Two-dimensional Be³⁺ in a strip of width 0.6, odd in z: a lower bound from the local energy, built term by term

An electron moves in the xz plane at distance r from a charge 4 fixed at the origin, and at distance ρ from the z axis. A hard wall confines it to ρ ≤ 0.3. E is the lowest level that is odd in z. In atomic units
  H = −∇²/2 + V, with V = −4/r.
A large variational calculation gives E ≈ 7.4164 (computed). The task is to prove a lower bound without a basis set.

The configurations are 0 ≤ ρ ≤ r with ρ ≤ 0.3. The lowest state is unique and has no nodes beyond those that its symmetry forces, so it is χ times a function of r and ρ², where χ = z. As ∇²χ = 0, ∇²(χf) = χΔf, where Δf = ∇²f + 2∇χ·∇f/χ. Then, off the axis,
  |∇r|² = 1, |∇ρ|² = 1, ∇r·∇ρ = ρ/r, Δr = 3/r, Δρ = 0.

The local energy of φ = χ exp(−S) is
  W = Hφ/φ = V + ΔS/2 − |∇S|²/2.
For any state ψ of this form, integration by parts gives ⟨ψ|H − W|ψ⟩ = ∫|∇ψ − ψ∇φ/φ|²/2 ≥ 0, so E ≥ inf W (Barta's inequality). Here S must be finite inside the region. It may have cusps, but no kink across a line, which would add a delta function to W. W is concave in the coefficients of S, so optimizing them is a convex problem with one constraint for each configuration, and only a few constraints are active. Adding a multiple of f to S changes W at the rate Δf/2 − ∇S·∇f. It can raise the best bound by at most its coefficient times the sum of these rates, weighted by the active constraints' Lagrange multipliers. Limits are for ε → 0⁺. Where W diverges, the constraint is that its leading coefficient is not negative, and the rates are those of that coefficient. The rates use the printed coefficients. Multipliers and optimized values are only computed. The multipliers add up to 1, apart from those where W diverges, and negligible ones are left out. “Proved” means that W ≥ the bound, with its denominators cleared, was verified rigorously for all configurations by Bernstein subdivision. Proved bounds are rounded down, and the gaps and their percentages come from the bounds and E as printed.

Start with S = αr + β ln(0.09 − ρ²), for which
  W = (3α − 8)/(2r) − α²/2 − β/(0.09 − ρ²) + 2αβρ²/(r(0.09 − ρ²)) − 2(β² + β)ρ²/(0.09 − ρ²)².
With β = −0.6 and α = 3, E ≥ 1.9 is proved, which leaves a gap of 5.5 to the computed E.
At the optimum, the active constraints are:
  (1) r = 0.18, ρ = 0.18 (perpendicular to the axis): multiplier 0.65
  (2) r = 1/ε, ρ = 0 (far away, along the axis): W → −α²/2 − 100β/9, multiplier 0.35
Constraint (1) lies on r = ρ, where
  W = (3α − 8)/(2ρ) − 100β/(9 − 100ρ²) − 20000βρ²/(9 − 100ρ²)² − (α − 200βρ/(9 − 100ρ²))²/2.

Each new term comes from a scan of simple ones, with constants sized from the variational wave function. Every candidate in turn is added, with all the coefficients roughly optimized, and one is picked by how much of the gap it closes, with a penalty for a long Δf. The other candidates shown are sampled afterwards, favouring those that gain, but leaving out any that beat it or nearly tie. Pairs of the candidates shown are tried too, though some may be skipped. A pair is kept only if it looks clearly better than those tried that include the term picked and have no tiny coefficient. The search also tries dropping a term that it added earlier, or changing any constant in it. These tries are reported only when they are adopted.

Round 1. About 70 candidates are tried for a term γf, including these:
  f = ρ⁶, Δf = 30ρ⁴.
  f = ρ⁴/(r³(0.2 + r)), Δf = 12ρ²/(r³(0.2 + r)) − 21ρ⁴/(r⁵(0.2 + r)) − 5ρ⁴/(r⁴(0.2 + r)²) + 2ρ⁴/(r³(0.2 + r)³).
  f = ρ²/(0.1 + r²), Δf = 2/(0.1 + r²) − 16ρ²/(0.1 + r²)² + 8r²ρ²/(0.1 + r²)³.
  f = ln(2 + r), Δf = 3/(r(2 + r)) − 1/(2 + r)².
  f = ρ²/r, Δf = 2/r − 5ρ²/r³.
With all the coefficients optimized again:
  f | rates at (1), (2) | weighted sum | best γ | bound
  ρ⁶ | 0.0081, 0 | 0.0053 | 400 | 3.5
  ρ⁴/(r³(0.2 + r)) | −89, 0 | −58 | −0.18 | 4.5
  ρ²/(0.1 + r²) | −19, 0 | −12 | −0.40 | 5.8
  ln(2 + r) | 0.62, 0 | 0.40 | 2.4 | 2.4
  ρ²/r | −15, 0 | −9.8 | −0.64 | 5.6
Keep ρ²/(0.1 + r²), so that S = αr + β ln(0.09 − ρ²) + γρ²/(0.1 + r²).
With γ = −0.4, β = −0.95 and α = 3.06, E ≥ 5.71 is proved, which leaves a gap of 1.7.
At the optimum, the active constraints are:
  (1) r = 0.31, ρ = 0 (along the axis): W = −α²/2 + 150α/31 − 100β/9 + 10000γ/1961 − 400/31, multiplier 0.79
  (2) r = 1/ε, ρ = 0 (far away, along the axis): W → −α²/2 − 100β/9, multiplier 0.11
  (3) r = 0.24, ρ = 0.24 (perpendicular to the axis): multiplier 0.1
Constraint (1) lies on ρ = 0, where
  W = (3α − 8)/(2r) − α²/2 − 100β/9 + γ/(0.1 + r²).

Round 2. About 70 candidates are tried for a term δf, including these:
  f = ρ⁴/(0.5 + r)³, Δf = 12ρ²/(0.5 + r)³ − 33ρ⁴/(r(0.5 + r)⁴) + 12ρ⁴/(0.5 + r)⁵.
  f = ρ⁴/(0.1 + r²), Δf = 12ρ²/(0.1 + r²) − 24ρ⁴/(0.1 + r²)² + 8r²ρ⁴/(0.1 + r²)³.
  f = ρ⁴/(0.3 + r²), Δf = 12ρ²/(0.3 + r²) − 24ρ⁴/(0.3 + r²)² + 8r²ρ⁴/(0.3 + r²)³.
  f = ρ⁶/r⁵, Δf = 30ρ⁴/r⁵ − 45ρ⁶/r⁷.
With all the coefficients optimized again:
  f | rates at (1), (2), (3) | weighted sum | best δ | bound
  ρ⁴/(0.5 + r)³ | 0, 0, −1.5 | −0.15 | −5.3 | 6.50
  ρ⁴/(0.1 + r²) | 0, 0, −3.9 | −0.39 | −2.0 | 6.46
  ρ⁴/(0.3 + r²) | 0, 0, −1.7 | −0.17 | −4.5 | 6.38
  ρ⁶/r⁵ | 0, 0, −48 | −4.8 | −0.19 | 6.30
Keep ρ⁴/(0.5 + r)³, so that S = αr + β ln(0.09 − ρ²) + γρ²/(0.1 + r²) + δρ⁴/(0.5 + r)³.
With δ = −5.4, γ = −0.34, β = −1 and α = 3.04, E ≥ 6.49 is proved, which leaves a gap of 0.93.
At the optimum, the active constraints are:
  (1) r = 0.27, ρ = 0.09 (at 19° to the axis): multiplier 0.69
  (2) r = 1/ε, ρ = 0 (far away, along the axis): W → −α²/2 − 100β/9, multiplier 0.29
  (3) r = 0.254, ρ = 0.254 (perpendicular to the axis): multiplier 0.02
  (4) r = 0.3, ρ = 0.3 − ε (at the wall, perpendicular to the axis): ε²W → −β²/2 − β/2, multiplier 8.8

Round 3. About 70 candidates are tried for a term ηf, including these:
  f = r²ρ²/(0.3 + r²), Δf = 2r²/(0.3 + r²) + 16ρ²/(0.3 + r²) − 24r²ρ²/(0.3 + r²)² + 8r⁴ρ²/(0.3 + r²)³.
  f = ρ²/(2 + r)², Δf = 2/(2 + r)² − 14ρ²/(r(2 + r)³) + 6ρ²/(2 + r)⁴.
  f = ρ⁶/r⁵.
  f = rρ²/(0.5 + r), Δf = 2r/(0.5 + r) + 7ρ²/(r(0.5 + r)) − 9ρ²/(0.5 + r)² + 2rρ²/(0.5 + r)³.
  f = ln(0.3 + r² − ρ²), Δf = 6/(0.3 + r² − ρ²) − 4r²/(0.3 + r² − ρ²)² + 4ρ²/(0.3 + r² − ρ²)².
With all the coefficients optimized again:
  f | rates at (1), (2), (3), (4) | weighted sum | best η | bound
  r²ρ²/(0.3 + r²) | 0.19, 1, −2.3, 0 | 0.38 | 2.5 | 6.83
  ρ²/(2 + r)² | 0.083, 0, −1.9, 0 | 0.019 | 12 | 6.60
  ρ⁶/r⁵ | 0.53, 0, −51, 0 | −0.65 | −0.031 | 6.51
  rρ²/(0.5 + r) | 0.23, 1, −3.9, 0 | 0.37 | 2.5 | 6.77
  ln(0.3 + r² − ρ²) | 3.2, 0, 10, 0 | 2.4 | 0.055 | 6.61
Keep r²ρ²/(0.3 + r²), so that S = αr + β ln(0.09 − ρ²) + γρ²/(0.1 + r²) + δρ⁴/(0.5 + r)³ + ηr²ρ²/(0.3 + r²).
With η = 2.5, δ = −6, γ = −0.4, β = −0.98 and α = 3.16, E ≥ 6.81 is proved, which leaves a gap of 0.61.
At the optimum, the active constraints are:
  (1) r = 0.3, ρ = 0.07 (at 13° to the axis): multiplier 0.6
  (2) r = 0.44, ρ = 0.15 (at 20° to the axis): multiplier 0.38
  (3) r = 0.267, ρ = 0.267 (perpendicular to the axis): multiplier 0.02

Round 4. About 70 candidates are tried for a term ζf, including these:
  f = ln(1 + r²), Δf = 8/(1 + r²) − 4r²/(1 + r²)².
  f = ρ⁶/r⁵.
  f = r³, Δf = 15r. It makes ε⁴W → −9ζ²/2 at r = 1/ε, ρ = 0, so ζ = 0.
  f = r², Δf = 8. It makes ε²W → −2ζ² at r = 1/ε, ρ = 0, so ζ = 0.
  f = r²/(0.5 + r), Δf = 8/(0.5 + r) − 7r/(0.5 + r)² + 2r²/(0.5 + r)³.
The rates are left out, because not all their weighted sums are reliable.
With all the coefficients optimized again:
  f | best ζ | bound
  ln(1 + r²) | 0.58 | 7.15
  ρ⁶/r⁵ | −0.24 | 6.92
  r²/(0.5 + r) | 0.73 | 7.09
Keep ln(1 + r²), so that S = αr + β ln(0.09 − ρ²) + γρ²/(0.1 + r²) + δρ⁴/(0.5 + r)³ + ηr²ρ²/(0.3 + r²) + ζ ln(1 + r²).
With ζ = 0.57, η = 1.5, δ = −6, γ = −0.37, β = −0.99 and α = 2.81, E ≥ 7.13 is proved, which leaves a gap of 0.29.
At the optimum, the active constraints are:
  (1) r = 0.53, ρ = 0.13 (at 14° to the axis): multiplier 0.63
  (2) r = 0.21, ρ = 0.06 (at 17° to the axis): multiplier 0.28
  (3) r = 1.2, ρ = 0 (along the axis): multiplier 0.05
  (4) r = 0.1, ρ = 0.1 (perpendicular to the axis): multiplier 0.03
  (5) r = 0.27, ρ = 0.27 (perpendicular to the axis): multiplier 0.01

Round 5. About 60 candidates are tried for a term κf, including these:
  f = ρ²/(r(2 + r)), Δf = 2/(r(2 + r)) − 5ρ²/(r³(2 + r)) − 5ρ²/(r²(2 + r)²) + 2ρ²/(r(2 + r)³).
  f = ρ²/(0.03 + ρ²), Δf = 2/(0.03 + ρ²) − 10ρ²/(0.03 + ρ²)² + 8ρ⁴/(0.03 + ρ²)³.
  f = ln(0.03 + ρ²), Δf = 2/(0.03 + ρ²) − 4ρ²/(0.03 + ρ²)².
  f = ρ⁴/(2 + r)⁴, Δf = 12ρ²/(2 + r)⁴ − 44ρ⁴/(r(2 + r)⁵) + 20ρ⁴/(2 + r)⁶.
  f = ρ⁴/(2 + r), Δf = 12ρ²/(2 + r) − 11ρ⁴/(r(2 + r)²) + 2ρ⁴/(2 + r)³.
  f = ρ⁴/(1 + r²), Δf = 12ρ²/(1 + r²) − 24ρ⁴/(1 + r²)² + 8r²ρ⁴/(1 + r²)³.
One more from the sample is left out, because its weighted sum of rates is unreliable.
With all the coefficients optimized again:
  f | rates at (1), (2), (3), (4), (5) | weighted sum | best κ | bound
  ρ²/(r(2 + r)) | −0.088, 1.3, 0.26, −9.8, −16 | −0.13 | no gain (meaning under about 1% of what is left to gain)
  ρ²/(0.03 + ρ²) | −21, 9.0, 33, −18, −56 | −10 | −0.0075 | 7.184
  ln(0.03 + ρ²) | −18, 16, 33, −11, −180 | −7.3 | −0.018 | 7.224
  ρ⁴/(2 + r)⁴ | 0.0015, 0.00081, 0, 0.0016, −0.077 | 0.00045 | 360 | 7.194
  ρ⁴/(2 + r) | 0.025, 0.0090, 0, 0.018, −0.95 | 0.0093 | 14 | 7.209
  ρ⁴/(1 + r²) | 0.049, 0.019, 0, 0.040, −2.0 | 0.017 | 7.9 | 7.202
Keep ln(0.03 + ρ²), so that S = αr + β ln(0.09 − ρ²) + γρ²/(0.1 + r²) + δρ⁴/(0.5 + r)³ + ηr²ρ²/(0.3 + r²) + ζ ln(1 + r²) + κ ln(0.03 + ρ²).
With κ = −0.02, ζ = 0.5, η = 2.19, δ = −8.3, γ = −0.283, β = −0.996 and α = 2.86, E ≥ 7.218 is proved, which leaves a gap of 0.20.

In all, S = 2.86r − 0.996 ln(0.09 − ρ²) − 0.283ρ²/(0.1 + r²) − 8.3ρ⁴/(0.5 + r)³ + 2.19r²ρ²/(0.3 + r²) + 0.5 ln(1 + r²) − 0.02 ln(0.03 + ρ²)
gives E ≥ 7.218. The gap is 3.6% of the first one. Optimized, all the terms give 7.224, and leaving out one that was added earlier would give:
  without ρ²/(0.1 + r²): 6.45
  without ρ⁴/(0.5 + r)³: 6.66
  without r²ρ²/(0.3 + r²): 6.83
  without ln(1 + r²): 6.90